Borromean windows of AAABC and its parts, in hollow wells

Particles move in the three-dimensional continuum at zero total momentum, with H = Σkᵢpᵢ² + gΣxᵢⱼ v(rᵢⱼ), p = −i∇ and v(r) = −r exp(−r). Here k = ħ²/2m is 1/2 for A, 1/10 for B and 1 for C, and x is 1.3 for AA, 1 for AB, 1.7 for AC and 1.8 for BC. Like particles are bosons. For AAA, AAB, AAC, ABC, AAAB, AAAC, AABC and AAABC, numbered as written, bound the critical g above which H has negative spectrum. Which can be bound while none of their parts is?

Bounds are rounded outwards (lower ones down, upper ones up), which can only narrow a proved window. The table's ratios come from the printed bounds, and are also rounded outwards.

Counting nodes at zero energy shows that p² + gv first binds at g₀ ∈ [0.67668, 0.67669]. So a pair binds at g₀(kᵢ + kⱼ)/x, which is in [0.5205, 0.5206] for AA, [0.4060, 0.4061] for AB, [0.5970, 0.5971] for AC and [0.4135, 0.4136] for BC.
If the kinetic energy T is at least Σaᵢⱼpᵢⱼ², with each pᵢⱼ conjugate to rᵢⱼ, then H ≥ 0 for g ≤ g₀ min(a/x). The naive shares (kᵢ + kⱼ)/(number of bodies − 1) drop each pair's overall motion, and Hall and Post's (kᵢ + kⱼ)(mᵢ + mⱼ)/Σm do not. Better still, take a simplex with squared edges Dᵢⱼ, put (Dⱼₗ − Dᵢₗ)/2Dᵢⱼ of each spectator's pₗ into pᵢⱼ, match T whenever pᵢ = −pⱼ and the rest vanish, and tune D until a is nearly proportional to x. Shares and their equations are exact rationals, used unrounded, and decimals of a/x are rounded down. In the other direction, a trial state has negative energy above g = ⟨T⟩/⟨−Σxv⟩.

AAA. For AA, the naive a/x = 5/13 gives 0.2602, and Hall and Post's 20/39 gives 0.3470. A Gaussian with ⟨r²⟩ ≈ 32.5 has ⟨T⟩ ≤ 0.1387 and ⟨Σxv⟩ ≤ −0.2711, so its energy is negative from g = 0.5117.

AAB. For AA and AB, the naive a/x = (5/13, 3/10) gives 0.2030, and Hall and Post's (0.2197, 18/35) gives only 0.1486. Edges D₁₂ = 36 and D₁₃ = 25 give p₁₂ = (p₁ − p₂)/2 and p₁₃ = (p₁ − p₃)/2 − (11/50)p₂. Matching needs
a₁₂ + 1.0368 a₁₃ = 1
(1/4) a₁₂ + 1.0784 a₁₃ = 0.6
so T ≈ 0.5570 p₁₂² + 0.4272 (p₁₃² + p₂₃²). Now a/x ≥ (0.4284, 0.4272), and nothing binds up to 0.2890. A Gaussian with ⟨r²⟩ ≈ (41.1, 29.3) has ⟨T⟩ ≤ 0.09619 and ⟨Σxv⟩ ≤ −0.2247, so its energy is negative from g = 0.4281.

AAC. For AA and AC, the naive a/x = (5/13, 15/34) gives 0.2602, and Hall and Post's (8/13, 9/17) gives 0.3582. Edges D₁₂ = 22 and D₁₃ = 29 give p₁₂ = (p₁ − p₂)/2 and p₁₃ = (p₁ − p₃)/2 + (7/58)p₂. Matching needs
a₁₂ + 0.2878 a₁₃ ≈ 1
(1/4) a₁₂ + 1.3853 a₁₃ ≈ 1.5
so T ≈ 0.7261 p₁₂² + 0.9518 (p₁₃² + p₂₃²). Now a/x ≥ (0.5585, 0.5598), and nothing binds up to 0.3779. A Gaussian with ⟨r²⟩ ≈ (27.8, 35.0) has ⟨T⟩ ≤ 0.1811 and ⟨Σxv⟩ ≤ −0.3239, so its energy is negative from g = 0.5592.

ABC. For AB, AC and BC, the naive a/x = (3/10, 15/34, 11/36) gives 0.2030, and Hall and Post's (0.5538, 0.2036, 0.5170) gives only 0.1377. Edges D₁₂ = 35, D₁₃ = 63 and D₂₃ = 47 give p₁₂ = (p₁ − p₂)/2 − (8/35)p₃, p₁₃ = (p₁ − p₃)/2 + (2/21)p₂ and p₂₃ = (p₂ − p₃)/2 + (14/47)p₁. Matching needs
a₁₂ + 0.1638 a₁₃ + 0.0409 a₂₃ ≈ 0.6
0.5308 a₁₂ + a₁₃ + 0.6366 a₂₃ ≈ 1.5
0.0737 a₁₂ + 0.3543 a₁₃ + a₂₃ ≈ 1.1
so T ≈ 0.4436 p₁₂² + 0.7555 p₁₃² + 0.7996 p₂₃². Now a/x ≥ (0.4435, 0.4444, 0.4442), and nothing binds up to 0.3001. A Gaussian with ⟨r²⟩ ≈ (25.6, 43.0, 31.9) has ⟨T⟩ ≤ 0.1351 and ⟨Σxv⟩ ≤ −0.3031, so its energy is negative from g = 0.4458.

AAAB. For AA and AB, the naive a/x = (10/39, 1/5) gives 0.1353, and Hall and Post's (5/26, 9/20) gives only 0.1301. Edges D₁₂ = 29 and D₁₄ = 20 give p₁₂ = (p₁ − p₂)/2 and p₁₄ = (p₁ − p₄)/2 − (9/40)(p₂ + p₃). Matching needs
(3/2) a₁₂ + 1.0513 a₁₄ ≈ 1
(1/2) a₁₂ + 1.1513 a₁₄ ≈ 0.6
so T ≈ 0.4333 (p₁₂² + p₁₃² + p₂₃²) + 0.3330 (p₁₄² + p₂₄² + p₃₄²). Now a/x ≥ (0.3333, 0.3329), and nothing binds up to 0.2252. A Gaussian with ⟨r²⟩ ≈ (39.0, 27.6) has ⟨T⟩ ≤ 0.1564 and ⟨Σxv⟩ ≤ −0.4686, so its energy is negative from g = 0.3338.

AAAC. For AA and AC, the naive a/x = (10/39, 5/17) gives 0.1735, and Hall and Post's (0.4395, 0.3781) gives 0.2558. Edges D₁₂ = 19 and D₁₄ = 25 give p₁₂ = (p₁ − p₂)/2 and p₁₄ = (p₁ − p₄)/2 + (3/25)(p₂ + p₃). Matching needs
(3/2) a₁₂ + (361/1250) a₁₄ = 1
(1/2) a₁₂ + (2211/1250) a₁₄ = 3/2
so T = (477/896) (p₁₂² + p₁₃² + p₂₃²) + (625/896) (p₁₄² + p₂₄² + p₃₄²). Now a/x ≥ (0.4095, 0.4103), and nothing binds up to 0.2771. A Gaussian with ⟨r²⟩ ≈ (28.9, 36.4) has ⟨T⟩ ≤ 0.2537 and ⟨Σxv⟩ ≤ −0.6193, so its energy is negative from g = 0.4097.

AABC. For AA, AB, AC and BC, the naive a/x = (10/39, 1/5, 5/17, 0.2037) gives 0.1353, and Hall and Post's (8/39, 12/25, 3/17, 0.4481) gives only 0.1194. Edges D₁₂ = 115, D₁₃ = 79, D₁₄ = 145 and D₃₄ = 109 give p₁₂ = (p₁ − p₂)/2, p₁₃ = (p₁ − p₃)/2 − (18/79)(p₂ + p₄), p₁₄ = (p₁ − p₄)/2 + (3/29)(p₂ + p₃) and p₃₄ = (p₃ − p₄)/2 + (33/109)(p₁ + p₂). Matching needs
a₁₂ + 1.0595 a₁₃ + 0.3145 a₁₄ ≈ 1
(1/4) a₁₂ + 1.0741 a₁₃ + 0.1573 a₁₄ + 0.0389 a₃₄ ≈ 0.6
(1/4) a₁₂ + 0.5298 a₁₃ + 1.3641 a₁₄ + 0.6444 a₃₄ ≈ 1.5
0.1481 a₁₃ + 0.7283 a₁₄ + a₃₄ ≈ 1.1
so T ≈ 0.4481 p₁₂² + 0.3454 (p₁₃² + p₂₃²) + 0.5913 (p₁₄² + p₂₄²) + 0.6182 p₃₄². Now a/x ≥ (0.3447, 0.3453, 0.3478, 0.3434), and nothing binds up to 0.2323. A Gaussian with ⟨r²⟩ ≈ (35.3, 24.8, 42.4, 31.7) has ⟨T⟩ ≤ 0.1979 and ⟨Σxv⟩ ≤ −0.5700, so its energy is negative from g = 0.3472.

AAABC. For AA, AB, AC and BC, the naive a/x = (5/26, 3/20, 0.2205, 0.1527) gives 0.1015, and Hall and Post's (0.1809, 0.4235, 0.1557, 0.3954) gives 0.1053. Edges D₁₂ = 92, D₁₄ = 63, D₁₅ = 117 and D₄₅ = 88 give p₁₂ = (p₁ − p₂)/2, p₁₄ = (p₁ − p₄)/2 − (29/126)(p₂ + p₃ + p₅), p₁₅ = (p₁ − p₅)/2 + (25/234)(p₂ + p₃ + p₄) and p₄₅ = (p₄ − p₅)/2 + (27/88)(p₁ + p₂ + p₃). Matching needs
(3/2) a₁₂ + 1.0663 a₁₄ + 0.3092 a₁₅ ≈ 1
(1/2) a₁₂ + 1.1456 a₁₄ + 0.1546 a₁₅ + 0.0373 a₄₅ ≈ 0.6
(1/2) a₁₂ + 0.5331 a₁₄ + 1.7365 a₁₅ + 0.6510 a₄₅ ≈ 1.5
0.2184 a₁₄ + 1.1048 a₁₅ + a₄₅ ≈ 1.1
so T ≈ 0.3668 (p₁₂² + p₁₃² + p₂₃²) + 0.2821 (p₁₄² + p₂₄² + p₃₄²) + 0.4819 (p₁₅² + p₂₅² + p₃₅²) + 0.5060 p₄₅². Now a/x ≥ (0.2821, 0.2821, 0.2834, 0.2811), and nothing binds up to 0.1902. A Gaussian with ⟨r²⟩ ≈ (34.7, 24.4, 42.1, 31.6) has ⟨T⟩ ≤ 0.2629 and ⟨Σxv⟩ ≤ −0.9266, so its energy is negative from g = 0.2838.

Sums of correlated Gaussians (their number and time in brackets) give upper bounds. The last column is the critical g relative to the g at which one of the cluster's pairs first binds, so it is at most 1.
cluster | critical g ≥ | ≤, small basis | ≤, large basis | ratio
AAA | 0.3470 | 0.4148 (8, 0.2 s) | 0.4143 (32, 3.0 s) | [0.666, 0.796]
AAB | 0.2890 | 0.3468 (8, 0.1 s) | 0.3452 (32, 1.1 s) | [0.711, 0.851]
AAC | 0.3779 | 0.4545 (8, 0.1 s) | 0.4517 (32, 1.0 s) | [0.725, 0.868]
ABC | 0.3001 | 0.3620 (8, 0.1 s) | 0.3573 (32, 0.8 s) | [0.738, 0.881]
AAAB | 0.2252 | 0.2876 (6, 0.2 s) | 0.2857 (28, 4.9 s) | [0.554, 0.704]
AAAC | 0.2771 | 0.3541 (6, 0.2 s) | 0.3516 (28, 5.7 s) | [0.532, 0.676]
AABC | 0.2323 | 0.2982 (10, 0.3 s) | 0.2958 (48, 5.9 s) | [0.572, 0.729]
AAABC | 0.1902 | 0.2522 (6, 0.5 s) | 0.2494 (28, 13 s) | [0.468, 0.615]
AAA is bound with no bound part for 0.4143 < g ≤ 0.5205. AAB is bound with no bound part for 0.3452 < g ≤ 0.4060. AAC is bound with no bound part for 0.4517 < g ≤ 0.5205. ABC is bound with no bound part for 0.3573 < g ≤ 0.4060. AAAB is bound with no bound part for 0.2857 < g ≤ 0.2890. AAAC has negative spectrum before any pair does, but AAA is only excluded up to 0.3470, so which of them binds first is undecided. AABC has negative spectrum before any pair does, but AAB is only excluded up to 0.2890, so which of them binds first is undecided. AAABC has negative spectrum before any pair does, but AAAB is only excluded up to 0.2252, so which of them binds first is undecided.